Borromean windows of AABC and its parts, in two-Yukawa wells

Particles move in the three-dimensional continuum at zero total momentum, with H = Σkᵢpᵢ² + gΣxᵢⱼ v(rᵢⱼ), p = −i∇ and v(r) = exp(−2r)/r − exp(−r)/r. Here k = ħ²/2m is 1/3 for A, 1 for B and 1/4 for C, and x is 0 for AA, 1 for AB, 0.37 for AC and 0.75 for BC. Like particles are bosons. For AAB, AAC, ABC and AABC, numbered as written, bound the critical g above which H has negative spectrum. Which can be bound while none of their parts is?

Bounds are rounded outwards (lower ones down, upper ones up), which can only narrow a proved window. The table's ratios come from the printed bounds, and are also rounded outwards.

Counting nodes at zero energy shows that p² + gv first binds at g₀ ∈ [2.9232, 2.9233]. So a pair binds at g₀(kᵢ + kⱼ)/x, which is in [3.897, 3.898] for AB, [4.608, 4.609] for AC and [4.872, 4.873] for BC.
If the kinetic energy T is at least Σaᵢⱼpᵢⱼ², with each pᵢⱼ conjugate to rᵢⱼ, then H ≥ 0 for g ≤ g₀ min(a/x). The naive shares (kᵢ + kⱼ)/(number of bodies − 1) drop each pair's overall motion, and Hall and Post's (kᵢ + kⱼ)(mᵢ + mⱼ)/Σm do not. Better still, take a simplex with squared edges Dᵢⱼ, put (Dⱼₗ − Dᵢₗ)/2Dᵢⱼ of each spectator's pₗ into pᵢⱼ, match T whenever pᵢ = −pⱼ and the rest vanish, and tune D until a is nearly proportional to x. Shares and their equations are exact rationals, used unrounded, and decimals of a/x are rounded down. In the other direction, a trial state has negative energy above g = ⟨T⟩/⟨−Σxv⟩.

AAB. For AB, the naive a/x = 2/3 gives 1.948, and Hall and Post's 16/21 gives 2.227. Edges D₁₂ = 23 and D₁₃ = 21 give p₁₂ = (p₁ − p₂)/2 and p₁₃ = (p₁ − p₃)/2 − (1/21)p₂. Matching needs
a₁₂ + 0.5998 a₁₃ ≈ 0.6667
(1/4) a₁₂ + 1.2046 a₁₃ ≈ 1.333
so T ≈ 0.003225 p₁₂² + 1.106 (p₁₃² + p₂₃²). Now a/x ≥ 1.106, and nothing binds up to 3.233. A Gaussian with ⟨r²⟩ ≈ (9.06, 8.26) has ⟨T⟩ ≤ 0.6037 and ⟨Σxv⟩ ≤ −0.1223, so its energy is negative from g = 4.937.

AAC. For AC, the naive a/x = 0.7882 gives 2.304, and Hall and Post's 1.103 gives 3.224. Edges D₁₂ = 48 and D₁₃ = 31 give p₁₂ = (p₁ − p₂)/2 and p₁₃ = (p₁ − p₃)/2 − (17/62)p₂. Matching needs
a₁₂ + 1.1988 a₁₃ ≈ 0.6667
(1/4) a₁₂ + 1.0510 a₁₃ ≈ 0.5833
so T ≈ 0.001847 p₁₂² + 0.5546 (p₁₃² + p₂₃²). Now a/x ≥ 1.498, and nothing binds up to 4.378. A Gaussian with ⟨r²⟩ ≈ (12.8, 8.26) has ⟨T⟩ ≤ 0.3026 and ⟨Σxv⟩ ≤ −0.04528, so its energy is negative from g = 6.683.

ABC. For AB, AC and BC, the naive a/x = (2/3, 0.7882, 5/6) gives 1.948, and Hall and Post's (2/3, 1.379, 25/24) gives 1.948. Edges D₁₂ = 39, D₁₃ = 29 and D₂₃ = 41 give p₁₂ = (p₁ − p₂)/2 + (2/13)p₃, p₁₃ = (p₁ − p₃)/2 + (1/29)p₂ and p₂₃ = (p₂ − p₃)/2 − (5/41)p₁. Matching needs
a₁₂ + 0.2167 a₁₃ + 0.3868 a₂₃ ≈ 1.333
0.1198 a₁₂ + a₁₃ + 0.1429 a₂₃ ≈ 0.5833
0.4275 a₁₂ + 0.2857 a₁₃ + a₂₃ ≈ 1.25
so T ≈ 0.9721 p₁₂² + 0.3624 p₁₃² + 0.7309 p₂₃². Now a/x ≥ (0.9720, 0.9794, 0.9745), and nothing binds up to 2.841. A Gaussian with ⟨r²⟩ ≈ (8.58, 6.64, 9.06) has ⟨T⟩ ≤ 0.5592 and ⟨Σxv⟩ ≤ −0.1286, so its energy is negative from g = 4.349.

AABC. For AB, AC and BC, the naive a/x = (4/9, 0.5255, 5/9) gives 1.299, and Hall and Post's (16/33, 1.003, 25/33) gives 1.417. Edges D₁₂ = 76, D₁₃ = 75, D₁₄ = 59 and D₃₄ = 69 give p₁₂ = (p₁ − p₂)/2, p₁₃ = (p₁ − p₃)/2 − (1/150)p₂ + (1/15)p₄, p₁₄ = (p₁ − p₄)/2 − (17/118)p₂ − (3/59)p₃ and p₃₄ = (p₃ − p₄)/2 − (8/69)(p₁ + p₂). Matching needs
a₁₂ + 0.5134 a₁₃ + 0.8296 a₁₄ ≈ 0.6667
(1/4) a₁₂ + 1.2434 a₁₃ + 0.3121 a₁₄ + 0.3794 a₃₄ ≈ 1.333
(1/4) a₁₂ + 0.1932 a₁₃ + 1.1267 a₁₄ + 0.1475 a₃₄ ≈ 0.5833
0.6422 a₁₃ + 0.4035 a₁₄ + a₃₄ ≈ 1.25
so T ≈ 0.002591 p₁₂² + 0.8112 (p₁₃² + p₂₃²) + 0.2984 (p₁₄² + p₂₄²) + 0.6086 p₃₄². Now a/x ≥ (0.8112, 0.8065, 0.8114), and nothing binds up to 2.357. A Gaussian with ⟨r²⟩ ≈ (9.07, 8.87, 7.11, 8.22) has ⟨T⟩ ≤ 0.7679 and ⟨Σxv⟩ ≤ −0.2124, so its energy is negative from g = 3.616.

Sums of correlated Gaussians (their number and time in brackets) give upper bounds. A cluster also has negative spectrum once any part of it does, which gives the better upper bound 4.609 for AAC (from AC). The last column is the critical g relative to the g at which one of the cluster's pairs first binds, so it is at most 1.
cluster | critical g ≥ | ≤, small basis | ≤, large basis | ratio
AAB | 3.233 | 3.707 (8, 0.1 s) | 3.682 (32, 1.8 s) | [0.829, 0.945]
AAC | 4.378 | 4.621 (8, 0.1 s) | 4.612 (32, 1.3 s) | [0.949, 1.000]
ABC | 2.841 | 3.481 (8, 0.1 s) | 3.420 (32, 0.7 s) | [0.728, 0.878]
AABC | 2.357 | 3.016 (10, 0.3 s) | 2.991 (48, 7.8 s) | [0.604, 0.768]
AAB is bound with no bound part for 3.682 < g ≤ 3.897. For AAC no window below the pair's 4.608 is proved. ABC is bound with no bound part for 3.420 < g ≤ 3.897. AABC has negative spectrum before any pair does, but ABC is only excluded up to 2.841, so which of them binds first is undecided.